Temple's bound by hand for the lowest Pᵉ level of charges −2, −1, +8 with masses 1, 1, ∞

Particles 1, 2 and 3 have charges −2, −1, +8 and masses 1, 1, ∞, and move in continuous space. With ħ = 1,
H = p₁²/2 + p₂²/2 − 16/r₁ − 8/r₂ + 2/r₁₂,
where r₁ and r₂ are measured from particle 3.
The Pᵉ sector has L = 1 and even parity. It has no s orbitals, so its continuum starts at E∞ = −32, the 2p energy of the pair (1, 3). Enclose its lowest level E₁ with a single exponential, relative to the binding energy B = E∞ − E₁.

Bounds are rounded outwards (lower ones down, upper ones up). Gaps and the final percentages come from the printed numbers.

The next level. Removing the positive term 2/r₁₂ lowers the first levels to −40 (2p2p), −320/9 (2p3p) and −34 (2p4p). On 2p2p and 2p3p, r₁₂ has the matrix D ≈ [0.7086, −0.2030; −0.2030, 1.601], and by Cauchy–Schwarz 1/r₁₂ is at least the operator that is D⁻¹ on them and 0 elsewhere (Bazley's projection). Adding 2D⁻¹ to their energies gives [−37.071, 0.371; 0.371, −34.259], with eigenvalues −37.119 and −34.211. 2p4p and the higher states stay put, so, rounding down, E₂ ≥ −34.22. With no level in between, (H − E₁)(H + 34.22) ≥ 0, which is Temple's E₁ ≥ ⟨H⟩ − σ²/(−34.22 − ⟨H⟩) for a state with ⟨H⟩ < −34.22 and variance σ².

An uncorrelated function. Take φ = A exp(−8r₁ − 3.4r₂), with wⱼ = xⱼ + iyⱼ, A = w₁z₂ − z₁w₂ and θᵢ the angle at particle i:
Hφ/φ = −37.78 − 1.2/r₂ + 2/r₁₂.
Here ⟨1/r₂⟩ = 1.7 and ⟨1/r₁₂⟩ ≈ 1.494926, so ⟨H⟩ ≈ −37.78000 − 2.04000 + 2.98985 = −36.83015, which rounds up to −36.8301. Also ⟨1/r₁₂²⟩ ≈ 2.828204, ⟨1/r₂²⟩ = 289/75 and ⟨1/(r₂r₁₂)⟩ ≈ 3.083320. The covariances of 1/r₂ and 1/r₁₂ are
[0.963333, 0.541946; 0.541946, 0.593400].
Weighted by the coefficients in Hφ/φ, the diagonal gives 1.3872 + 2.3736 and the cross terms −2.6013, so σ² ≈ 1.1595. Subtracting 1.1595/2.6101 gives −37.2744 ≤ E₁ ≤ −36.8301.

A correlated function. Take φ = A exp(−8r₁ − 3.6r₂ + 0.2r₁₂):
Hφ/φ = −38.52 − 0.8/r₂ + 1.2/r₁₂ + 1.6 cos θ₁ + 0.72 cos θ₂.
Here ⟨1/r₂⟩ ≈ 1.7121326, ⟨1/r₁₂⟩ ≈ 1.4816141, ⟨cos θ₁⟩ ≈ 0.39540352 and ⟨cos θ₂⟩ ≈ 0.87867449, so ⟨H⟩ ≈ −38.5200000 − 1.3697061 + 1.7779369 + 0.6326456 + 0.6326456 = −36.846478, which rounds up to −36.84647. The covariances of 1/r₂, 1/r₁₂, cos θ₁ and cos θ₂ are
[0.990, 0.538, 0.135, −0.0981; 0.538, 0.575, −0.0294, −0.0653; 0.135, −0.0294, 0.169, −0.0163; −0.0981, −0.0653, −0.0163, 0.0286].
Weighted by the coefficients in Hφ/φ, the diagonal gives 0.6336 + 0.8280 + 0.4326 + 0.0148 and the cross terms −1.5288, so σ² ≈ 0.380. Subtracting 0.380/2.62647 gives −36.9912 ≤ E₁ ≤ −36.84647.

For scale, a separate calculation with 91 Hylleraas terms gives −36.862115 ≤ E₁ ≤ −36.862079, whose upper end gives B ≈ 4.86. These are several choices of exp(−αr₁ − βr₂ + γr₁₂), some tuned on a coarse grid:
choice | α, β, γ | E₁ ≤ | σ² | E₁ ≥ | gap/B
hydrogenic | 8, 4, 0 | −36.6090 | 2.958 | −37.848 | 0.25
tuned for ⟨H⟩ at γ = 0 | 8, 3.2, 0 | −36.8326 | 1.1546 | −37.2746 | 0.091
tuned for Temple at γ = 0 | 8, 3.4, 0 | −36.8301 | 1.1595 | −37.2744 | 0.091
tuned for ⟨H⟩ | 8, 3.4, 0.15 | −36.8528 | 0.452 | −37.0245 | 0.035
tuned for Temple | 8, 3.6, 0.2 | −36.84647 | 0.380 | −36.9912 | 0.030
exact cusps | 8, 4, 0.5 | −36.7614 | 2.423 | −37.715 | 0.20

One more term, ψ = (1 + t f) A exp(−8r₁ − 3.6r₂ + 0.2r₁₂), with t chosen for the lower bound:
f | t | E₁ ≤ | σ² | E₁ ≥ | gap/B
r₁₂² | −0.032 | −36.8401 | 0.3437 | −36.9713 | 0.027
r₁r₂ cos θ₃ | 0.089 | −36.8487 | 0.2964 | −36.9615 | 0.023
(r₁ − r₂)² | 0.019 | −36.84917 | 0.3604 | −36.9863 | 0.028
r₂² | 0.1 | −36.8552 | 0.345 | −36.9862 | 0.027
The table leaves out f = r₁₂, r₁r₂, r₁, r₂ and (r₁₂ − r₂), each of which removes under 3% of the lower bound's error. For f = r₁r₂ cos θ₃, in Lehmann's form, E₁ ≥ −34.22 + ‖(H + 34.22)ψ‖²/⟨ψ|H + 34.22|ψ⟩ ≈ −34.22 − (7.2784 − 1.6884t + 9.0142t²)/(2.6265 + 0.026766t − 0.34063t²), which at t = 0.089 is at least −36.9615.

Measured from −36.862079, that function's upper bound is 0.28% of B higher and its lower bound 2.0% lower, against 65% without repulsion. Bazley's small matrix itself gives E₁ ≥ −37.12, which is 5.3% lower.